A two-dimensional donor in a quarter disc: local-energy bounds

In effective atomic units, H = −½∇² − 1/r acts in the 2D continuum region r < 12, 0 < φ < π/2, with ψ = 0 at r = 12 and ψ = 0 on the flat part of the boundary. Bound E, the lowest level with the angular factor sin 2φ, from both sides. Levels are counted within that sector.

Bounds, including intermediate ones, are rounded outwards (lower ones down, upper ones up). Gaps and shortfalls come from the printed numbers.

Removing the wall at r = 12 lowers every level, to the Coulomb level n = 2 + 1/2 = 5/2, so E ≥ −1²/(2·2.5²) = −0.08000. A share 0.93 of the kinetic energy holds −1/r above its level n = 5/2, −0.08/0.93. The other 0.07 sees the empty cavity, whose lowest level exceeds 0.09157, so E ≥ 0.07·0.09157 − 0.08/0.93 ≥ −0.07962. The tangent 1/r ≤ (15/8)/r² + 2/15 turns the empty cavity's Bessel order 2 into 1/2. That function's first positive zero exceeds 3.141, so E ≥ 3.141²/288 − 2/15 ≥ −0.09908.

The angular factor is an eigenfunction of the angular Laplacian with eigenvalue −4. Put r = 12x and write the radial function as r² f(x). On 0 < x < 1,
  Hf = [−x f″ − 5f′ − 24f]/(288x).
The boundary condition is f(1) = 0. If f > 0 inside, E lies between the extremes of the local energy e = Hf/f (Barta). For e to stay finite, f needs f′(0) = −(24/5)f(0) (the cusp) and f″(1) = −5f′(1).

For f = a₀ + a₁x + a₂x² + a₃x³ that means 24a₀ + 5a₁ = 0, a₀ + a₁ + a₂ + a₃ = 0 and 5a₁ + 12a₂ + 21a₃ = 0, so f = 5 − 24x + 31x² − 12x³ = (1 − x)(5 − 19x + 12x²). It has a zero between 0 and 1/2, since f(1/2) = −3/4, and gives no bound.

Degree 6 allows:
  f = (1 − x)(50 − 190x + 344x² − 344x³ + 181x⁴ − 39x⁵) = 50 − 240x + 534x² − 688x³ + 525x⁴ − 220x⁵ + 39x⁶,
  f′ = −240 + 1068x − 2064x² + 2100x³ − 1100x⁴ + 234x⁵,
  f″ = 1068 − 4128x + 6300x² − 4400x³ + 1170x⁴,
  288x·Hf = −648x + 1632x² − 288x³ − 2700x⁴ + 2940x⁵ − 936x⁶,
  e = (−54 + 82x + 58x² − 167x³ + 78x⁴)/(1200 − 4560x + 8256x² − 8256x³ + 4344x⁴ − 936x⁵).
Expand both polynomials in x^j(1 − x)^(5 − j):
j | numerator | denominator | ratio
0 | −54 | 1200 | −0.0450
1 | −188 | 1440 | −0.1306
2 | −154 | 2016 | −0.0764
3 | −41 | 1152 | −0.0356
4 | −24 | 360 | −0.0667
5 | −3 | 48 | −0.0625
The denominators are positive, so f has no other zero and e is a weighted mean of the ratios. Rows 1 and 3, rounded outwards, prove −0.1306 ≤ E ≤ −0.0355. Subdivision sharpens that to −0.0764 ≤ E ≤ −0.0450, with e least near x = 0.42.

Degree 8 does better:
  f = (1 − x)(55 − 209x + 408x² − 524x³ + 469x⁴ − 283x⁵ + 103x⁶ − 17x⁷) = 55 − 264x + 617x² − 932x³ + 993x⁴ − 752x⁵ + 386x⁶ − 120x⁷ + 17x⁸,
  f′ = −264 + 1234x − 2796x² + 3972x³ − 3760x⁴ + 2316x⁵ − 840x⁶ + 136x⁷,
  f″ = 1234 − 5592x + 11916x² − 15040x³ + 11580x⁴ − 5040x⁵ + 952x⁶,
  288x·Hf = −1068x + 4764x² − 9408x³ + 10008x⁴ − 5112x⁵ − 24x⁶ + 1248x⁷ − 408x⁸,
  e = (−89 + 308x − 476x² + 358x³ − 68x⁴ − 70x⁵ + 34x⁶)/(1320 − 5016x + 9792x² − 12576x³ + 11256x⁴ − 6792x⁵ + 2472x⁶ − 408x⁷).
Expand both polynomials in x^j(1 − x)^(7 − j):
j | numerator | denominator | ratio
0 | −89 | 1320 | −0.0674
1 | −315 | 4224 | −0.0746
2 | −497 | 7416 | −0.0670
3 | −517 | 7344 | −0.0704
4 | −351 | 4752 | −0.0739
5 | −135 | 1920 | −0.0703
6 | −33 | 456 | −0.0724
7 | −3 | 48 | −0.0625
Rows 1 and 7 prove −0.0746 ≤ E ≤ −0.0625. Subdivision sharpens that to −0.0712 ≤ E ≤ −0.0625, with e least near x = 0.69.

The next level in the sector is Δ ≈ 0.126 higher. Polynomials fitted to flatten e about a numerical solution's energy, checked exactly, give:
degree | lower | upper | gap/Δ | seconds
5 | −0.102 | −0.025 | 0.61 | 0.008
7 | −0.0725 | −0.0686 | 0.031 | 0.009
9 | −0.070618 | −0.070540 | 6.2e-4 | 0.01
11 | −0.0705801 | −0.0705790 | 8.7e-6 | 0.02
14 | −0.07057954253 | −0.07057954166 | 6.9e-9 | 0.03

At E ≈ −0.07058 the eigenfunction's series begins 1 − 4.8x + 11.3x² − 17.6x³ + 20.3x⁴ − 18.8x⁵, and f/55 begins 1 − 4.8x + 11.2x² − 16.9x³ + 18.1x⁴ − 13.7x⁵. The printed f of degree 8 has ⟨r⟩ ≈ 5.983, against 5.988 for the eigenfunction (both uncertified). Its bounds are 0.069 Δ apart, while its mean energy is only 4.2e-6 Δ above E (from unrounded values). The comparison bounds fall short of the best upper bound by 0.075 Δ (free atom), 0.072 Δ (shared kinetic energy) and 0.23 Δ (inverse-square tangent).

Local-energy bounds on the same level as the outer wall moves:
outer wall's r | lower | upper
8.4 | −0.03414 | −0.03413
10.8 | −0.06410 | −0.06409
12 | −0.07058 | −0.07057
15.6 | −0.07815 | −0.07814